Stark shift of 4-fluorothiazole at 60 kV/cm

Treat 4-fluorothiazole (SMILES Fc1cscn1) as a rigid rotor with principal axes a, b and c, ignoring nuclear spin. Its calculated dipole (B3LYP/def2-SVPD) is 2.38 D along the a axis and 1.07 D along the b axis. With no angular momentum about the field, a state is a function of the field's direction n = (x, y, z) in the frame (a, b, c). In GHz, with its rounded rotational constants, a coupling of 0.5034 per D·kV/cm and L = −i n×∇ on the unit sphere,

H = 7.59 L_x² + 2.55 L_y² + 1.91 L_z² − 71.9x − 32.3y.

Bound its lowest eigenvalue E, and how well 60 kV/cm orients the dipole. All claims are about this model, not about experiment.

Bounds, including derived ones and any figure marked "at least", are rounded outwards (lower ones down, upper ones up), and the field term's minimum is rounded down. Gaps and percentages come from the printed bounds.

The field term alone gives E ≥ −78.8220. To use the kinetic energy, take Barta's bound E ≥ min Hψ/ψ with ψ = exp(k·n). The linear part of this local energy is (4.46k_x − 71.9)x + (9.5k_y − 32.3)y, when k_z = 0, and the rest is −7.59(n×k)_x² − 2.55(n×k)_y² − 1.91(n×k)_z². Cancelling the linear part, with k ≈ (16.1, 3.4, 0), proves E ≥ −751, worse than before. The better choice k = (3.2, 1.1, 0) has

Hψ/ψ ≈ −57.628x − 21.85y − 2.311x² + 13.446xy − 19.558y² − 35.296z².

Add 35.3(x² + y² + z² − 1), which is zero, and complete the squares:

32.99(x + 0.2038y − 0.8734)² + 14.37(y − 0.3516)² + 0.0041z² − 62.244.

Done in exact fractions, this gives E ≥ −62.25.

From above, k = (3.7, 1.3, 0) has |⟨n⟩| = coth 2|k| − 1/(2|k|) = 0.8725057, with |k| = 3.921734, and energy (0.8725057/3.921734)(2.23·3.7² + 4.75·1.3² − 71.9·3.7 − 32.3·1.3). Hence E ≤ −59.950.

For a convergent ladder, keep the spherical harmonics up to J, and within the rest replace the field term by its minimum, about −78.8220. That lowers H and leaves only shell J + 1 coupled; higher shells lie above 1.91(J + 2)(J + 3) − 78.8220. At J = 0 the coupled levels solve E = −71.9²/[3(−74.36 − E)] − 32.3²/[3(−69.32 − E)], the rest of shell 1 lies at −68.68, and the bound is the least of all these.

J | lower | Ritz (upper) | gap/|E| | time
0 | −96 | 0 | 160% | 4 ms
1 | −88 | −42 | 77% | 5 ms
2 | −77 | −55 | 37% | 5 ms
3 | −64.1 | −59.0 | 8.5% | 7 ms
4 | −60.31 | −59.90 | 0.68% | 7 ms
5 | −60.051 | −60.025 | 0.043% | 9 ms
6 | −60.0378 | −60.0364 | 0.0023% | 9 ms
7 | −60.037219 | −60.037174 | 7.5×10⁻⁵% | 10 ms
8 | −60.037204 | −60.037202 | 3.3×10⁻⁶% | 20 ms

So the exponentials miss E by 3.7% from below and 0.15% from above, and the ladder passes them at J = 4 and J = 5. Second-order perturbation theory, −(71.9²/4.46 + 32.3²/9.5)/3 = −423, is too low by at least 360. Harmonic libration about the field, with quanta 17.35 and 23.14, gives half their sum less 78.8220, or −58.58, too high by at least 1.4. Taken alone, the dipole along a gives [−55.145, −55.144] and the dipole along b gives [−17.560, −17.559]; their sum is too low by at least 12.

E is concave in the field, and its slope against the relative field is −√(71.9² + 32.3²)⟨cos⟩, for the angle between dipole and field. At 59.4 and 60.6 kV/cm it is at least −59.35057 and −60.72435, against at most −60.0372 midway. So (−59.35057 + 60.0372)/0.01 ≤ √(71.9² + 32.3²)⟨cos⟩ ≤ (−60.0372 + 60.72435)/0.01, and for 4-fluorothiazole ⟨cos⟩ lies in [0.87111, 0.87178]. The last Ritz state has ⟨n⟩ = (0.822, 0.297, 0), uncertified, for a dipole along (0.912, 0.41, 0). The next eigenvalue of this H, 4.46 above E without a field, lies in [−39.17856, −39.17851] by the last row's matrices, which is 20.8586 to 20.8587 above it.

Gaps and ratios use the printed bounds unless stated. Intermediate decimals and uncertified values are each rounded from full precision. The comparisons with E use the table's best bounds, which are tighter than the worked exponentials'.